Hydrogen in a hard sphere with a field gradient

In atomic units and without spin, H = ½p² − 1/r − 0.06(2z² − x² − y²) in the continuum ball r < 3, with ψ = 0 at its wall. Enclose E, the lowest level with L_z = 1 and even parity in z. Levels are counted within that sector.

Bounds are rounded outwards (lower ones and floors down, upper ones up). Gaps come from the printed numbers.

Split off U = −0.06(2z² − x² − y²), which is at least −1.08 in the ball. The rest separates, and local energies bound its first levels:
level | orbital | at least | with U = −1.08
1 | 2p | 0.481 | −0.599
2 | 4f | 2.203 | 1.123
3 | 3p | 2.516 | 1.436
4 | 6h | 4.398 | 3.318

Try f = r(3 − r)Y(1, 1), where Y(ℓ, m) are normalized spherical harmonics with Condon–Shortley signs.
  (2z² − x² − y²)Y(1, 1) = r²[−(2/5)Y(1, 1) + (6√14/35)Y(3, 1)], and ⟨r²⟩ = 15/4.
With ⟨½p²⟩ = 7/6 and ⟨1/r⟩ = 7/12, E ≤ 7/6 − 7/12 + 0.09 ≤ 0.674, and the variance is 0.5530. Temple's bound E ≥ ⟨H⟩ − variance/(ρ − ⟨H⟩) needs a floor ρ under level 2 but above ⟨H⟩, and 1.123 is one.

To raise it, replace U by sU − 1.08(1 − s), so that every level rises with s. A floor ρ for one level then stays valid at larger s. There, each negative root of (H − ρ)v = μ(H − ρ)²v in a basis gives a floor ρ + 1/μ for one of the levels below (Lehmann). With 56 polynomials, and each s chosen beforehand from their Ritz values:
s | floor used | new floors, from level 1 | seconds, given the matrices
1 | 3.318 for level 4 | 0.542, 2.070, 2.610 | 0.002
With ρ = 2.070 as the floor for level 2, the single function f gives about 0.6733 − 0.5530/1.397, so E ≥ 0.27.

Lehmann's lower bound is Temple's for the best mixture. Here it and Ritz's upper bound use polynomials in r, x, y and z that vanish at the wall, and Δ ≈ 1.53 is the distance to level 2.
degree | functions | Lehmann from 1.123 | Lehmann from 2.070 | Ritz | gap/Δ | seconds, given the matrices
2 | 1 | −0.6 | 0.27 | 0.68 | 0.27 | 0.002
3 | 2 | 0.515 | 0.540 | 0.555 | 0.0098 | 0.003
4 | 4 | 0.524 | 0.5410 | 0.5452 | 0.0027 | 0.003
5 | 6 | 0.54192 | 0.54247 | 0.54262 | 9.8e-5 | 0.003
6 | 9 | 0.54216 | 0.542530 | 0.542557 | 1.8e-5 | 0.003
8 | 16 | 0.5425321 | 0.54253425 | 0.54253441 | 1.0e-7 | 0.003

The best function has ⟨2z² − x² − y²⟩ ≈ −0.808 (f has −1.50), and its largest weights are 0.9928 on Y(1, 1), 0.0071 on Y(3, 1) and 2.1e-5 on Y(5, 1) (uncertified).

Scaling the applied field:
factor | steps in s | level 2's floor before | after | lower | upper
0.1 | 0 | 2.095 | 2.095 | 0.48844 | 0.48845
0.3 | 1 | 1.879 | 2.154 | 0.50217 | 0.50218
0.7 | 1 | 1.447 | 2.115 | 0.52676 | 0.52677
1 | 1 | 1.123 | 2.070 | 0.54253 | 0.54254
1.3 | 1 | 0.799 | 2.022 | 0.55578 | 0.55579